Gap of a valence-bond solid of spins 5/2 and 3

An infinite chain repeats the sites A, B, C, of spins 5/2, 5/2, 3. H = Σhᵢ has P(4) + 2P(5) on AB, P(7/2) + 2P(9/2) + 3P(11/2) on BC and P(7/2) + 2P(9/2) + 3P(11/2) on CA, where P(J) projects two neighbours on total spin J. Bound the bulk gap Δ.

All bounds are rounded outwards (lower ones down, upper ones up). The percentage width comes from the printed bounds, as does the percentage after “at least”, which is rounded down.

The ground state Ω has n = 2, 3, 3 spin-½ singlets on AB, BC, CA, which caps J at 3, 5/2, 5/2, and is unique by the AKLT argument. With x = Sᵢ·Sᵢ₊₁:
AB: J = 0, 1, 2, 3, 4, 5 has x = −35/4, −31/4, −23/4, −11/4, 5/4, 25/4
BC, CA: J = 1/2, 3/2, 5/2, 7/2, 9/2, 11/2 has x = −10, −17/2, −6, −5/2, 2, 15/2, so h = (x + 10)(2x + 17)(x + 6)(94x² − 1163x + 4425)/2494800

Upper bounds. The single mode ΣuᵢSᵢᶻΩ is orthogonal to Ω. Sᵢᶻ raises a bond's total spin J by at most 1, so the bond costs K|uᵢ − uᵢ₊₁|², with K the product of the top J's probability, the mean squared matrix element and the first penalty. Correlations are ⟨SᵢᶻSⱼᶻ⟩ = (Sᵢ+1)(Sⱼ+1)/3 times −n/(n+2) for each bond between.
bond | J: probability | squared element | K | −n/(n+2)
AB | 0: 1/8, 1: 63/200, 2: 7/20, 3: 21/100 | 3 → 4: 20/21 | 1/5 | −1/2
BC | 1/2: 1/3, 3/2: 32/75, 5/2: 6/25 | 5/2 → 7/2: 10/7 | 12/35 | −3/5
CA | 1/2: 1/3, 3/2: 32/75, 5/2: 6/25 | 5/2 → 7/2: 10/7 | 12/35 | −3/5
For uᵢ = (−1)ⁱ a cell has energy 124/35 and squared norm 5512/123, so Δ ≤ 0.0791. Optimizing a plane wave that alters Ω's matrix-product tensors on 1, 2 sites (29, 164 parameters, 0.2 s) gives Δ ≤ 0.0785, 0.0542 at a phase per cell of π. On 1 site, waves with Sᶻ = 0, 1, 2 give 0.0785, 0.0785, 0.236.

On three sites the penalized spins of the two bonds overlap by 6j symbols. The lowest sectors of h₁ + h₂ with several states in which both bonds can be penalized:
sites | total spin | bond spins | overlaps | least nonzero level
ABC | 2 | 4,5 × 7/2,9/2 | [[13√2/42,√22/42], [√33/63,√3/126]] | 0.5477
ABC | 3 | 4,5 × 7/2,9/2,11/2 | [[4√11/21,19√55/462,√66/154], [2√66/63,5√330/1386,√11/462]] | 0.2669
ABC | 4 | 4,5 × 7/2,9/2,11/2 | [[4/7,25√11/154,√6006/462], [2√26/21,5√286/462,1/√924]] | 0.07241
ABC | 5 | 4,5 × 7/2,9/2,11/2 | [[√26/42,25√154/462,√66/22], [√39/9,5√231/198,1/√99]] | 14553E⁴ − 130977E³ + 408379E² − 501697E + 184496 = 0, E = 0.6304
BCA | 1 | 7/2 × 7/2 | [[2/7]] | 5/7
BCA | 2 | 7/2,9/2 × 7/2,9/2 | [[38/63,4√11/63], [4√11/63,5/126]] | (441E² − 1022E + 297)(441E² − 1624E + 1431) = 0, E = (73 − 4√166)/63
BCA | 3 | 7/2,9/2,11/2 × 7/2,9/2,11/2 | [[37/63,2√5/9,√6/21], [2√5/9,239/1386,√30/231], [√6/21,√30/231,1/462]] | 0.08111
BCA | 4 | 7/2,9/2,11/2 × 7/2,9/2,11/2 | [[1/21,46√11/231,√6006/231], [46√11/231,191/462,√546/231], [√6006/231,√546/231,1/66]] | (3234E² − 16429E + 19811)(3234E³ − 22379E² + 43625E − 18150) = 0, E = 0.5679
CAB has the same least levels as ABC.
Over all sectors, listed or not, the nonzero levels are at least 0.0724 on ABC and CAB; 0.0811 on BCA. As H² ≥ Σ(hᵢ + hᵢ₊₁)² − Σhᵢ², and h² is at most its largest weight times h, H² ≥ γH holds with γ, set by BC, equal to 0.0724 + 0.0811 − 3, which is not positive.

Lower bounds. Let εₘ be the least nonzero level of m consecutive terms with open ends. Terms more than 1 apart commute, so their products are ≥ 0, and ‖h‖ ≤ 3. Squaring the block and adding its translates, as Knabe did, then gives Δ ≥ (mεₘ − 3)/(m − 1), which no length below makes positive. More flexibly, a semidefinite program makes Σᵢⱼhᵢhⱼ/(m − |i − j|) − γΣhᵢ/m + Y⊗1 − 1⊗Y ≥ 0 on the block, where Y acts on the excited states of m − 1 terms, within each total spin. Over all translates Y cancels and only distant products are missing, so H² ≥ γH and Δ ≥ γ.
m | largest matrix | εₘ ≥ | its total spin and sites | unknowns in Y | γ | seconds
2 | 6 | 0.0724 | 4, ABC | 8 | fails (≈ −1.1) | 0.1
3 | 28 | 0.0676 | 2, CABC | 195 | fails (≈ −0.10) | 0.8
4 | 141 | 0.0618 | 4, ABCAB | 5154 | 0.0402 | 32

What mattered at m = 4. Each version of that inequality is limited by a worst block state (uncertified), whose products at distance 0, 1, … add up to about the best γ, in units of its energy. With Y = 0 it has 17, 33, 33, 17% of its energy on successive terms (averaged over degenerate states), whereas Y forces equal shares, on average over where the block starts.
version | % of its energy in the leading parts of h | products by distance | γ
Y = 0 | BC(7/2): 29.6, CA(7/2): 29.6, AB(4): 27.2, BC(9/2): 4.9, the rest: 8.7 | 1.140, −1.553, 0.203, 0.003 | none
no products beyond distance 1 | AB(4): 27, BC(7/2): 25, CA(7/2): 25, BC(9/2): 8, the rest: 15 | 1.234, −1.606 | none
full | BC(7/2): 30, CA(7/2): 30, AB(4): 29, BC(9/2): 4, the rest: 7 | 1.1114, −1.2821, 0.2072, 0.0038 | 0.0402

So 0.0402 ≤ Δ ≤ 0.0542, a width of 26% of the upper bound. The bound from the best explicit u above is too high by at least 45%.